A sum of squares for free fermions on an infinite stub chain

The c are fermion operators, and n = c†c. The number of particles is free. H is the sum of h over all shifts of the site numbers by multiples of 3. Enclose the ground-state energy per cell, e₀, for
  (a) h = −2n₁ + 2n₂ + 2n₃ − (c†₁c₂ + c†₁c₃ + c†₃c₄ + h.c.)
  (b) h = n₁ − (3c†₁c₂ + c†₁c₃ + c†₃c₄ + h.c.)

Bounds are rounded outwards (lower ones down, upper ones up). Percentages come from the rounded numbers as printed.

(a) The aim is to write the energy as a constant plus squares A†A, whose means cannot be negative. H is unchanged by complex conjugation and shifts. Average the ground state over the group that these generate, and write ≃ between operators that then have equal means. Then h ≃ −2n₁ + 2n₂ + 2n₃ − 2c†₁c₂ − 2c†₁c₃ − 2c†₃c₄. Take
  A₁ = 2c₁ − 5c₂ − 5c₃ + c₄
    A₁†A₁ = 4n₁ + 25n₂ + 25n₃ + n₄ − (10c†₁c₂ + 10c†₁c₃ − 2c†₁c₄ − 25c†₂c₃ + 5c†₂c₄ + 5c†₃c₄ + h.c.) ≃ 5n₁ + 25n₂ + 25n₃ − 20c†₁c₂ − 20c†₁c₃ + 4c†₁c₄ + 50c†₂c₃ − 10c†₂c₄ − 10c†₃c₄
  A₂ = 5c₂ − 5c₃ + c₄
    A₂†A₂ = 25n₂ + 25n₃ + n₄ − (25c†₂c₃ − 5c†₂c₄ + 5c†₃c₄ + h.c.) ≃ n₁ + 25n₂ + 25n₃ − 50c†₂c₃ + 10c†₂c₄ − 10c†₃c₄
  A₃ = 5c₃ − 2c₄ + 5c₅ + 5c₆
    A₃†A₃ = 25n₃ + 4n₄ + 25n₅ + 25n₆ − (10c†₃c₄ − 25c†₃c₅ − 25c†₃c₆ + 10c†₄c₅ + 10c†₄c₆ − 25c†₅c₆ + h.c.) ≃ 4n₁ + 25n₂ + 50n₃ − 20c†₁c₂ − 20c†₁c₃ + 50c†₂c₃ − 20c†₃c₄ + 50c†₃c₅ + 50c†₃c₆
  A₄ = c†₃ + 4c†₄ + c†₅ + c†₆
    A₄†A₄ = 19 − n₃ − 16n₄ − n₅ − n₆ − (4c†₃c₄ + c†₃c₅ + c†₃c₆ + 4c†₄c₅ + 4c†₄c₆ + c†₅c₆ + h.c.) ≃ 19 − 16n₁ − n₂ − 2n₃ − 8c†₁c₂ − 8c†₁c₃ − 2c†₂c₃ − 8c†₃c₄ − 2c†₃c₅ − 2c†₃c₆
Let W = 7A₁†A₁ + 7A₂†A₂ + A₃†A₃ + 25A₄†A₄, and compare it with the energy term by term:
operator | coefficient in W | in 180h
c†₁c₂ | 7·(−20) − 20 + 25·(−8) = −360 | −360
c†₁c₃ | 7·(−20) − 20 + 25·(−8) = −360 | −360
c†₃c₄ | 7·(−10) + 7·(−10) − 20 + 25·(−8) = −360 | −360
n₁ | 7·5 + 7 + 4 + 25·(−16) = −354 | −360
n₂ | 7·25 + 7·25 + 25 + 25·(−1) = 350 | 360
n₃ | 7·25 + 7·25 + 50 + 25·(−2) = 350 | 360
c†₁c₄ | 7·4 = 28 | 0
c†₂c₃ | 7·50 + 7·(−50) + 50 + 25·(−2) = 0 | 0
c†₂c₄ | 7·(−10) + 7·10 = 0 | 0
c†₃c₅ | 50 + 25·(−2) = 0 | 0
c†₃c₆ | 50 + 25·(−2) = 0 | 0
1 | 25·19 = 475 | 0
So 180h ≃ W − 475 − 6n₁ + 10n₂ + 10n₃ − 28c†₁c₄. As ⟨W⟩ ≥ 0 and products of n's have means in [0, 1] and the other terms in [−½, ½], e₀ ≥ (−475 − 6 − 14)/180 = −11/4 = −2.75.

For an upper bound, take the state (unnormalized; a ket lists its sites' occupations, and its own creation operators stand in the order of those sites), repeated every three sites:
  4|100⟩ + |010⟩ + |001⟩ on sites 1, 2 and 3, with ⟨c†₁c₂⟩ = ⟨c†₁c₃⟩ = 2/9, ⟨n₁⟩ = 8/9, ⟨n₂⟩ = ⟨n₃⟩ = 1/18
The blocks are created one after another. Between two of them, hopping has mean 0, and densities are independent. This gives −4·(2/9) = −8/9 from the hopping and −2·(8/9) + 4·(1/18) = −14/9 from the site terms. So ⟨h⟩ = −22/9 ≤ −2.4444.

Hence −2.75 ≤ e₀ ≤ −2.4444, a gap of 34% of the energy that the trial state gains by hopping (0.889). A ring of 12 sites gives −2.632 (uncertified).

(b) Average as before. Then h ≃ n₁ − 6c†₁c₂ − 2c†₁c₃ − 2c†₃c₄. Take
  A₁ = 2c₃ − 7c₄ + 6c₅ + 2c₆
    A₁†A₁ = 4n₃ + 49n₄ + 36n₅ + 4n₆ − (14c†₃c₄ − 12c†₃c₅ − 4c†₃c₆ + 42c†₄c₅ + 14c†₄c₆ − 12c†₅c₆ + h.c.) ≃ 49n₁ + 36n₂ + 8n₃ − 84c†₁c₂ − 28c†₁c₃ + 24c†₂c₃ − 28c†₃c₄ + 24c†₃c₅ + 8c†₃c₆
  A₂ = 2c†₃ + 5c†₄ + 6c†₅ + 2c†₆
    A₂†A₂ = 69 − 4n₃ − 25n₄ − 36n₅ − 4n₆ − (10c†₃c₄ + 12c†₃c₅ + 4c†₃c₆ + 30c†₄c₅ + 10c†₄c₆ + 12c†₅c₆ + h.c.) ≃ 69 − 25n₁ − 36n₂ − 8n₃ − 60c†₁c₂ − 20c†₁c₃ − 24c†₂c₃ − 20c†₃c₄ − 24c†₃c₅ − 8c†₃c₆
Let W = A₁†A₁ + A₂†A₂:
operator | in W | in 24h
c†₁c₂ | −84 − 60 = −144 | −144
c†₁c₃ | −28 − 20 = −48 | −48
c†₃c₄ | −28 − 20 = −48 | −48
n₁ | 49 − 25 = 24 | 24
n₃ | 8 − 8 = 0 | 0
c†₃c₅ | 24 − 24 = 0 | 0
c†₃c₆ | 8 − 8 = 0 | 0
n₂ | 36 − 36 = 0 | 0
c†₂c₃ | 24 − 24 = 0 | 0
1 | 69 | 0
So 24h ≃ W − 69. As ⟨W⟩ ≥ 0, e₀ ≥ −23/8 = −2.875.

For an upper bound, take the state, repeated every three sites:
  |110⟩ − 3|101⟩ − 4|011⟩ on sites 1, 2 and 3, with ⟨c†₁c₂⟩ = 6/13, ⟨c†₁c₃⟩ = 2/13, ⟨n₁⟩ = 5/13
This gives −6·(6/13) − 2·(2/13) = −40/13 from the hopping and 5/13 from the site terms. So ⟨h⟩ = −35/13 ≤ −2.6923.

Hence −2.875 ≤ e₀ ≤ −2.6923, a gap of 5.9% of the energy that the trial state gains by hopping (3.077). A ring of 12 sites gives −2.847.